Two electrons in Li₂H₂⁶⁺, with neighbouring nuclei 0.4 bohr apart

Nuclei of charges 1, 3, 3 and 1 are fixed in that order on a line, 0.4 bohr apart. In atomic units and in the continuum, an electron has h = −∇²/2 − Σ Zₖ/rₖ. Bound the lowest level E of H = h₁ + h₂ + 1/r₁₂.

Final and intermediate bounds are rounded outwards (lower ones down, upper ones up). Gaps come from the printed bounds.

1. The united atom. Sharing the kinetic energy and the repulsion as 1/8, 3/8, 3/8, 1/8 makes H an average of ions of charge 8. Their bare ground state has ⟨r₁₂⟩ = 35/128, so Bazley's projection gives E ≥ −64 + min(128/35, 24) = −2112/35 ≥ −60.35.

2. The two lowest levels e₁ and e₂ of h. With K = (κ² − ∇²)/2, each 1/rₖ is K/κ on e^(−κrₖ) and at most K/(2κ) on its K-orthogonal complement (Coulomb Sturmians). In K's inner product their normalized overlap is S = (1 + κd)e^(−κd) at distance d. So h's nth level is at least −κ²/2 if Σ Zₖ + λₙ ≤ 2κ, where λₙ is the nth largest eigenvalue of SₖₗZₗ.
At κ = 6.03, S is at most 0.3059 (d = 0.4), 0.0468 (d = 0.8) and 0.0060 (d = 1.2), and λ₁ is at most the largest row sum with the weights 0.35, 1, 1, 0.35:
nuclei 1 and 4: 1 + (3·0.3059 + 3·0.0468 + 0.35·0.0060)/0.35 ≤ 4.030
nuclei 2 and 3: 3 + 3.35·0.3059 + 0.35·0.0468 ≤ 4.042
As 8 + 4.042 ≤ 2·6.03, e₁ ≥ −6.03²/2 ≥ −18.19.
At κ = 5.06, S, rounded up by less than 0.001, is 0.400, 0.089 and 0.017, and by interlacing λ₂ is at most the largest absolute row sum after subtracting 0.399 from every S:
nuclei 1 and 4: 0.601 + 3·0.001 + 3·0.311 + 0.383 = 1.92
nuclei 2 and 3: 3·0.601 + 4·0.001 + 0.311 = 2.118
As 8 + 2.118 ≤ 2·5.06, e₂ ≥ −12.81. Without repulsion, E ≥ −2·18.19 = −36.38.

3. Projecting on the unknown orbital. With Δ = e₂ − e₁, the dipole sum rule limits each coordinate's variance in h's ground state to 1/(2Δ), so ⟨r₁₂⟩ ≤ √(3/Δ) for two electrons in it. Bazley's bound 2e₁ + min(√(Δ/3), Δ) rises with both levels, so their lower bounds may stand in.
E ≥ −2·18.19 + min(√(5.38/3), 5.38) ≥ −35.05.

4. A trial state. Put both electrons in (1 + s)e^(−s) at the centre of charge, with s = 5.4r. Its kinetic energy is (3/14)·5.4², its self-repulsion is (5373/12544)·5.4, and its potential is 5.4·v(s), with v = 1/s − (1/s + 19/14 + 5s/7 + s²/7)e^(−2s).
Charge 6 at distance 0.2: s = 1.08 and v ≥ 0.55444.
Charge 2 at distance 0.6: s = 3.24 and v ≥ 0.30023.
So E ≤ (3/7)·5.4² − 10.8·(6·0.55444 + 2·0.30023) + (5373/12544)·5.4 ≤ −27.60.

Result: −35.05 ≤ E ≤ −27.60. Relative to the trial state's total binding, 27.60, the gaps are 119% (united atom), 31.8% (no repulsion) and 27.0% (sum rule). A Gaussian basis gives e₁ ≈ −15.70 and e₂ ≈ −9.02 (uncertified), with which step 3 would give −29.91.